Four bosons in a double well, in one dimension

Four bosons (ħ = m = 1) move in the continuum on the whole line, in the potential v(x) = −4.5 exp(−(x + 1)²) − 4 exp(−(x − 1)²). They have the softened dipolar repulsion w(r) = 1/(r² + 1)^(3/2). E is the lowest level, and E′ the second level.

Bounds, including those on v, orbital energies and Onsager's cost, are rounded outwards (lower ones down, upper ones up). Gaps and the percentage recovered come from the printed numbers.

Cutting the line at ±8 with Neumann conditions can only lower E, and v ≥ −0.001 outside. With one, two, three or four particles out there, their repulsion dropped and the rest bounded as below, the energy is at least −9.339 − 0.001 = −9.340, −6.664 − 2 × 0.001 = −6.666, −3.565 − 3 × 0.001 = −3.568 or −4 × 0.001 = −0.004. So a lower bound for |x| < 8 holds on the whole line, up to −9.340.

Inside the cuts, orbitals 1 to 3 have energies of at least −3.565, −2.885, −1.456. Dropping w gives E ≥ −4 × 3.565 = −14.260.

Onsager: w is positive definite, so the four particles with countercharges 1.8 and 1.4 at −1 and 1 have energy ≥ 0, self-terms included. In place of their repulsion, v gains 1.8w(|x + 1|) + 1.4w(|x − 1|), at a cost of ½(4 + 1.8² + 1.4²)w(0) + 2.52w(2) ≤ 4.826. The new levels inside the cuts give E ≥ −4 × 2.094 − 4.826 = −13.202, recovering 40% of w's effect (about 2.67).

A preliminary trial state gives E ≤ −11.59. Bazley's inequality w ≥ P[P(w + c)⁻¹P]⁻¹P − c holds for any projection P and shift c > 0. If P keeps the orbital products with energy under the cutoff −11.59 + 6c, all others stay at or above −11.59, and a finite matrix gives the bound. Projected singly, the pairs in the orbitals (1,1,1,1), even or odd under exchange, would trade means for harmonic means:
pair | number | ⟨w⟩ | 1/⟨1/(w + 0.1)⟩ − 0.1
(1,1) even | 6 | 0.536 | 0.338
First order is about −14.260 + 6 × 0.536 ≈ −11.044. The cutoff −10.99 keeps eight states and gives −11.868. The best trial state's main configurations in the first eight orbitals have these uncertified weights.
orbitals | energy | in that matrix's lowest state | in the best trial state
(1,1,1,1) | −4 × 3.565 = −14.260 | 0.6955 | 0.6835
(1,1,1,2) | −3 × 3.565 − 2.885 = −13.580 | 0.2012 | 0.2066
(1,1,1,3) | −3 × 3.565 − 1.456 = −12.151 | 0.0504 | 0.0583
(1,1,2,2) | −2 × 3.565 − 2 × 2.885 = −12.900 | 0.0314 | 0.0289
(1,2,2,2) | −3.565 − 3 × 2.885 = −12.220 | 0.0132 | 0.0116
(1,1,2,3) | −2 × 3.565 − 2.885 − 1.456 = −11.471 | 0.0047 | 0.0057
(2,2,2,2) | −4 × 2.885 = −11.540 | 0.0033 | 0.0022
all others | – | 0.0003 | 0.0032

Rayleigh–Ritz with walls at ±8 gives upper bounds, and gaps are relative to w's effect, 2.67.
c | cutoff | Neumann states | lower | upper | gap | time
0.1 | −10.99 | 8 | −11.87 | −11.57 | 11% | 20 ms
0.3 | −9.79 | 21 | −11.676 | −11.582 | 3.5% | 30 ms
0.7 | −7.39 | 69 | −11.619 | −11.590 | 1.1% | 40 ms
1 | −5.59 | 174 | −11.606 | −11.593 | 0.49% | 60 ms
1.5 | −2.59 | 568 | −11.5979 | −11.5941 | 0.14% | 0.16 s
2 | 0.41 | 1520 | −11.5959 | −11.5944 | 0.056% | 1.0 s
At the fixed cutoff −2.59, c = 0.075 gives −11.6133, c = 0.75 gives −11.6004, c = 1.5 gives −11.5979 and c = 1.65 gives only the omitted states' −2.59 − 6 × 1.65 = −12.49. Altogether −11.5959 ≤ E ≤ −11.5944.

The same method encloses the other states.
state | bound without w (inside the cuts) | main orbitals and weight | lower | upper | minus E
second level | −13.580 | (1,1,1,2), 46% | −10.6776 | −10.6730 | [0.9168, 0.9229]
third level | −12.900 | (1,1,2,2), 47% | −9.9160 | −9.9108 | [1.6784, 1.6851]

Other repulsions give:
w | E | E′ − E
0.1/(r² + 1)^(3/2) | [−13.94548, −13.94531] | [0.68841, 0.68878]
0.25/(r² + 1)^(3/2) | [−13.50079, −13.50008] | [0.71944, 0.72104]
0.5/(r² + 1)^(3/2) | [−12.8176, −12.8157] | [0.7935, 0.7978]
1.5/(r² + 1)^(3/2) | [−10.513, −10.497] | [0.981, 1.016]